Relaxation of a shock in a biased exclusion process with up to 2 particles a site

A particle hops from a site with a to a neighbour with b at rate u(a)v(b) times 25/26 to the right and 1/26 to the left, where u(1…2) = 1, 2 and v(0…1) = 3, 2. Detailed balance makes minus the generator similar to a symmetric H = Σhᵢ on the infinite chain. Bound Δ, the infimum of its positive spectrum over finite changes to the empty chain, the full chain and the kink that is empty on the left and full on the right.

All bounds are rounded outwards (lower ones down, upper ones up). The percentage width comes from the printed bounds, as does the percentage after “at least”, which is rounded down.

By occupations, minus the generator has these nonzero blocks on one bond:
01 10: [[3,−3], [−75,75]]/26, eigenvalues 0, 3
02 11 20: [[3,−3,0], [−25,26,−1], [0,−75,75]]/13, characteristic polynomial x(169x² − 1352x + 2103), eigenvalues 0, (52 − √601)/13, (52 + √601)/13
12 21: [[2,−2], [−50,50]]/13, eigenvalues 0, 4
The largest eigenvalue of any block is at most 59/10. The slowest blocks on two bonds are
001 010 100: [[3,−3,0], [−75,78,−3], [0,−75,75]]/26, eigenvalues 0, 63/26, 93/26
002 011 020 101 110 200: [[6,−6,0,0,0,0], [−50,55,−2,−3,0,0], [0,−150,156,0,−6,0], [0,−75,0,78,−3,0], [0,0,−50,−75,127,−2], [0,0,0,0,−150,150]]/26, eigenvalues 0, 1.90, 3.15, 4.48, 5.91, …
012 021 102 111 120 201 210: [[7,−4,−3,0,0,0,0], [−100,106,0,−6,0,0,0], [−75,0,81,−6,0,0,0], [0,−50,−50,104,−2,−2,0], [0,0,0,−150,154,0,−4], [0,0,0,−150,0,153,−3], [0,0,0,0,−100,−75,175]]/26, eigenvalues 0, 2.73, 3.59, 4.61, 5.70, …
022 112 121 202 211 220: [[3,−3,0,0,0,0], [−25,28,−2,−1,0,0], [0,−50,52,0,−2,0], [0,−75,0,78,−3,0], [0,0,−50,−25,76,−1], [0,0,0,0,−75,75]]/13, eigenvalues 0, 1.96, 3.98, 5.14, 5.94, …
122 212 221: [[2,−2,0], [−50,52,−2], [0,−50,50]]/13, eigenvalues 0, 42/13, 62/13

Upper bounds. A lone particle or hole has the band w(1 − (5/13)cos k), with w = 3 or 4, so Δ ≤ 24/13. A kink's sector has exactly one zero mode, so by min–max the second level of any truncation is at least Δ. The configurations …0022…, …001122…, …0010122…, …002022…, …0012122… give [[6,−6,0,0,0], [−50,59,−3,−2,−4], [0,−75,85,0,0], [0,−150,0,162,0], [0,−100,0,0,111]]/26, whose lowest level is about 0.00362 and whose second is at most 1.93. A droplet, a few particles in the empty chain or holes in the full one, has no zero mode, so its first level counts. It is taken up to translation, at k = 0. Keeping more and more configurations:
sector of | configurations kept | Δ ≤ | seconds, including any abandoned larger truncations
…0022… | 5, 19, 147 | 1.93, 1.735, 1.71515 | 0.6
…00122… | 6, 22, 164 | 2.59, 2.11, 1.93 | 0.8
…00200… | 3, 5, 9, 15, 31 | 3.67, 3.54, 3.52, 3.51, 3.51 | 0.05
…002100… | 8, 19, 53, 134, 526 | 4.80, 4.74, 4.74, 4.74, 4.74 | 1
…22022… | 3, 5, 9, 15, 31 | 4.31, 4.23, 4.22, 4.22, 4.22 | 0.05
…220122… | 8, 19, 53, 134, 526 | 5.13, 5.11, 5.11, 5.11, 5.11 | 1

Lower bounds. Let εₘ be the least nonzero level of m consecutive terms with open ends. Terms more than 1 apart commute, so their products are ≥ 0, and ‖h‖ ≤ 5.9. Squaring the block and adding its translates, as Knabe did, then gives Δ ≥ (mεₘ − 5.9)/(m − 1). Gosset and Mozgunov's weights j(m + 1 − j) on the terms give (28/27)(ε₆ − 177/280) at m = 6. More flexibly, a semidefinite program makes Σᵢⱼhᵢhⱼ/(m − |i − j|) − γΣhᵢ/m + Y⊗1 − 1⊗Y ≥ 0 on the block, where Y acts on the excited states of m − 1 terms, within each class of strings that they connect. Over all translates Y cancels and only distant products are missing, so H² ≥ γH and Δ ≥ γ.
m | largest matrix | εₘ ≥ | particles in it | Knabe | Gosset–Mozgunov | unknowns in Y | γ | seconds
2 | 7 | 1.901 | 2 | none | none | 5 | 1.702 | 0.03
3 | 19 | 1.789 | 4 | none | 0.0263 | 57 | 1.7113 | 0.06
4 | 51 | 1.748 | 4 | 0.364 | 0.676 | 513 | 1.71456 | 0.3
5 | 141 | 1.735 | 6 | 0.693 | 0.975 | 4355 | 1.71474 | 21
6 | 393 | 1.723 | 6 | 0.8876 | 1.13 | – | not run | 0.4

What mattered at m = 4. Each version of that inequality is limited by a worst block state (uncertified), whose products at distance 0, 1, … add up to about the best γ, in units of its energy. With Y = 0 it has 6, 23, 65, 6% of its energy on successive terms, whereas Y forces equal shares.
version | % of its energy in the leading parts of h, by particles n on the bond | products by distance | γ
Y = 0 | n = 2: 65, n = 1: 29, n = 3: 6 | 2.483, −0.964, 0.002, ≈0 | 1.52
no products beyond distance 1 | n = 2: 66, n = 1: 28, n = 3: 6 | 2.483, −0.773 | 1.7100
full | n = 2: 65, n = 1: 29, n = 3: 6 | 2.484, −0.771, 0.001, ≈0 | 1.71456

So 1.71474 ≤ Δ ≤ 1.71515, a width of 0.024% of the upper bound. The sector of …0022… therefore has a level at least 7.0% below the lone particle's and hole's bands.